A sum of squares for six Pauli strings on five qubits

Each site has a spin ½ with Pauli matrices X, Y, Z, and a string is a product of these. Enclose the lowest eigenvalue E₀ of
  (a) H = −2X₅ − 3Y₅ + Z₁Z₃ − 3Y₁Z₅ + 3X₄Y₅ − 3Y₂Y₃Y₄
  (b) H = X₅ − Y₅ − Z₁Z₃ + Y₁Z₅ − X₄Y₅ + Y₂Y₃Y₄

Bounds are rounded outwards (lower ones down, upper ones up). Unless stated otherwise, percentages come from the rounded numbers as printed.

(a) Giving each term its own lowest eigenvalue, E₀ ≥ −15. The aim is to write the energy as a constant plus squares A†A, whose means cannot be negative. In A†A, two strings with real coefficients leave a cross term only if they commute, and a relative factor i reverses that. Take
  A₁ = 2 + 6X₄Y₅ − 3X₄ + 2iX₄Z₅ − 3iY₁X₄X₅
    A₁†A₁ = 62 + 24X₄Y₅ − 12X₄ − 36Y₅ − 24X₅ − 36Y₁Z₅
  A₂ = 4 + Z₁Z₃ + X₄Y₅ − 3Y₂Y₃Y₄ + X₄
    A₂² = 28 + 8Z₁Z₃ + 8X₄Y₅ − 24Y₂Y₃Y₄ + 8X₄ + 2Z₁Z₃X₄Y₅ + 2Z₁Z₃X₄ + 2Y₅
Let W = 2A₁†A₁ + 3A₂², and compare it with the energy term by term:
operator | coefficient in W | in 24H
X₅ | 2·(−24) = −48 | −48
Y₅ | 2·(−36) + 3·2 = −66 | −72
Z₁Z₃ | 3·8 = 24 | 24
Y₁Z₅ | 2·(−36) = −72 | −72
X₄Y₅ | 2·24 + 3·8 = 72 | 72
Y₂Y₃Y₄ | 3·(−24) = −72 | −72
X₄ | 2·(−12) + 3·8 = 0 | 0
Z₁Z₃X₄Y₅ | 3·2 = 6 | 0
Z₁Z₃X₄ | 3·2 = 6 | 0
1 | 2·62 + 3·28 = 208 | 0
So 24H = W − 208 − 6Y₅ − 6Z₁Z₃X₄Y₅ − 6Z₁Z₃X₄. As ⟨W⟩ ≥ 0 and no string's mean exceeds 1 in size, E₀ ≥ (−208 − 6 − 6 − 6)/24 = −113/12 ≥ −9.4167.

For an upper bound, start from the uniform mixture with Z₁Z₃ = X₄ = −1, Y₅ = 1. With c = cos θ and s = sin θ, U = exp(iθG/2) has U†PU = cP + i·sPG if P anticommutes with G. Apply U in turn for
  G = Y₂Y₃Z₄Y₅, c₁ = 4/5, s₁ = 3/5
  G = Y₁X₅, c₂ = 15/17, s₂ = −8/17
  G = Z₅, c₃ = 12/13, s₃ = 5/13
Only products of the fixed strings have nonzero means in the starting state, so ⟨X₅⟩ = c₂s₃ = 75/221, ⟨Y₅⟩ = c₂c₃ = 180/221, ⟨Z₁Z₃⟩ = −c₁c₂ = −12/17, ⟨Y₁Z₅⟩ = −s₂ = 8/17, ⟨X₄Y₅⟩ = −c₁c₂c₃ = −144/221, ⟨Y₂Y₃Y₄⟩ = s₁ = 3/5. This gives ⟨H⟩ = −2·(75/221) − 3·(180/221) − 12/17 − 3·(8/17) + 3·(−144/221) − 3·(3/5) = −9939/1105 ≤ −8.9945.

Hence −9.4167 ≤ E₀ ≤ −8.9945, a gap of 4.7% of the trial energy's depth below the spectrum's mean (at 0). Numerically (uncertified) E₀ ≈ −9.1750, so the lower bound has 57% of the slack. Of the unrounded lower bound's slack in the ground state, in shares rounded to add up, the squares in turn hold 39%, 14%, and the leftover terms 47%.

(b) Term by term, E₀ ≥ −6. Take
  A₁ = 6 − 5Z₁Z₃ + 5Y₂Y₃Y₄ + iX₁Z₃Z₅ + 2iY₂Y₃Z₄Y₅
    A₁†A₁ = 91 − 60Z₁Z₃ + 60Y₂Y₃Y₄ + 10Y₁Z₅ − 20Z₁Y₂X₃Z₄Y₅ − 10X₁Y₂X₃Y₄Z₅ − 20X₄Y₅ − 4X₁Y₂X₃Z₄X₅
  A₂ = 4 − 5X₄Y₅ + 2iX₄Z₅ − iY₁X₄X₅ + 2iZ₁Y₂X₃Y₄
    A₂†A₂ = 50 − 40X₄Y₅ + 20X₅ + 10Y₁Z₅ + 20Z₁Y₂X₃Z₄Y₅ + 4X₁Y₂X₃Z₄X₅
  A₃ = 4 + 2X₅ − 3Y₅ + 2Y₁Z₅ − iZ₁Y₂X₃Y₄
    A₃†A₃ = 34 + 16X₅ − 24Y₅ + 16Y₁Z₅ + 4X₁Y₂X₃Y₄Z₅
Let W = 2A₁†A₁ + 2A₂†A₂ + 5A₃†A₃:
operator | in W | in 120H
X₅ | 2·20 + 5·16 = 120 | 120
Y₅ | 5·(−24) = −120 | −120
Z₁Z₃ | 2·(−60) = −120 | −120
Y₁Z₅ | 2·10 + 2·10 + 5·16 = 120 | 120
X₄Y₅ | 2·(−20) + 2·(−40) = −120 | −120
Y₂Y₃Y₄ | 2·60 = 120 | 120
Z₁Y₂X₃Z₄Y₅ | 2·(−20) + 2·20 = 0 | 0
X₁Y₂X₃Y₄Z₅ | 2·(−10) + 5·4 = 0 | 0
X₁Y₂X₃Z₄X₅ | 2·(−4) + 2·4 = 0 | 0
1 | 2·91 + 2·50 + 5·34 = 452 | 0
So 120H = W − 452. As ⟨W⟩ ≥ 0, E₀ ≥ −113/30 ≥ −3.7667.

For an upper bound, take these blocks side by side (unnormalized, with Z = 1 on ↑):
  7|↑↑⟩ + (−3 + 6i)|↑↓⟩ − i|↓↑⟩ + (−1 − i)|↓↓⟩ on sites 1 and 5, with ⟨Z₁⟩ = 91/97, ⟨X₅⟩ = −40/97, ⟨Y₅⟩ = 82/97, ⟨Y₁Z₅⟩ = −32/97
  4|↑↑↑⟩ + 4|↑↑↓⟩ − i|↓↓↑⟩ + i|↓↓↓⟩ on sites 2, 3 and 4, with ⟨Z₃⟩ = ⟨X₄⟩ = 15/17, ⟨Y₂Y₃Y₄⟩ = −8/17
A term's mean is the product of its parts' means in the blocks. This gives ⟨H⟩ = −40/97 − 82/97 − (91/97)·(15/17) − 32/97 − (15/17)·(82/97) − 8/17 = −5989/1649 ≤ −3.6318.

Hence −3.7667 ≤ E₀ ≤ −3.6318, a gap of 3.7% of the trial energy's depth below the spectrum's mean (at 0). Numerically E₀ ≈ −3.6853, so the lower bound has 60% of the slack. The squares hold 27%, 8%, 65%.